Is there a bond in the 7gδ state of NH⁷⁺?

An electron in ℝ³ has H = −½Δ − 7/r_A − 1/r_B in atomic units, with A and B fixed R apart. In ξ = (r_A+r_B)/R and η = (r_B−r_A)/R, the level that becomes 7g in the united atom, 7gδ, has axial angular momentum m = 2, 2 nodes in ξ and 2 nodes in η. With its energy E(R), does W = E + 7/R have a well, or dip under its limit at infinite R?

Bounds are rounded outwards (lower ones down, upper ones up), with distances after "good to" rounded up. The percentage and the limit on t come from the printed numbers, and are rounded down.

5dδ, 6fδ and 7gδ never cross, so at large R they end at −49/50 (n = 5 on A), −49/72 (n = 6 on A) and −1/2 (n = 7 on A), 7gδ with parabolic numbers n₁ = 2, n₂ = 2. There W ≈ −1/2 + 6/R + 24/R³ (uncertified), which repels at long range through the charges 1 and 6 of the fragments.

With E = −2p²/R², 2r_Ar_B(H−E) is the sum of X = −∂(ξ²−1)∂ + 4/(ξ²−1) + p²(ξ²−1) − 8Rξ on ξ > 1 and Y = −∂(1−η²)∂ + 4/(1−η²) + p²(1−η²) − 6Rη on |η| < 1. X's third eigenvalue α and Y's third β grow with p and cancel at the level, so 7gδ lies above a trial energy exactly when α + β > 0 there. On Laguerre and Legendre series, X and Y are diagonal plus a sum of squares. Dropping the squares beyond a cut gives exact floors under α and β, and zeroing the coefficients beyond it gives ceilings. At R = 58, cuts at N Laguerre and L Legendre terms give:
N | L | W ≥ | W ≤ | above −1/2?
4 | 14 | −0.719 | −0.307 | undecided
4 | 16 | −0.617 | −0.346 | undecided
4 | 18 | −0.451 | −0.373 | yes
4 | 20 | −0.436 | −0.388 | yes
4 | 23 | −0.401 | −0.395 | yes
4 | 26 | −0.397 | −0.396 | yes

By the virial theorem the product RE falls as R grows, with slope −⟨−½Δ⟩. So a floor under E at R keeps W ≥ −1/2 inwards as far as (RE + 7)/(−1/2). From R = 80:
E(80) ≥ −0.513, so RW ≥ 80×(−0.513) + 7 = −34.04, good to 69.
E(69) ≥ −0.515, so RW ≥ 69×(−0.515) + 7 = −28.535, good to 58.
E(58) ≥ −0.518, so RW ≥ 58×(−0.518) + 7 = −23.044, good to 47.
E(47) ≥ −0.522, so RW ≥ 47×(−0.522) + 7 = −17.534, good to 36.
E(36) ≥ −0.528, so RW ≥ 36×(−0.528) + 7 = −12.008, good to 25.
E(25) ≥ −0.539, so RW ≥ 25×(−0.539) + 7 = −6.475, good to 13.
E(13) ≥ −0.57, so RW ≥ 13×(−0.57) + 7 = −0.41, good to 1.
E(1) ≥ −0.655, so RW ≥ 1×(−0.655) + 7 = 6.345, which isn't negative.
These 8 steps (70 ms) prove W ≥ −1/2 for all R ≤ 80. They exclude neither a well above −1/2 nor one beyond 80. The 6/R alone would allow steps of 6/(1/2) ≈ 12; the first is 11, and the shortest but the last 11.

At R = 58, E ≤ −0.5171 lies at least 0.0171 under −1/2, which is at least 14.1% of the repulsion 7/58. Multiplying both charges by t and dividing R by t multiplies E by t² and the repulsion by t³, so 7gδ would dip under its limit for t < 0.141.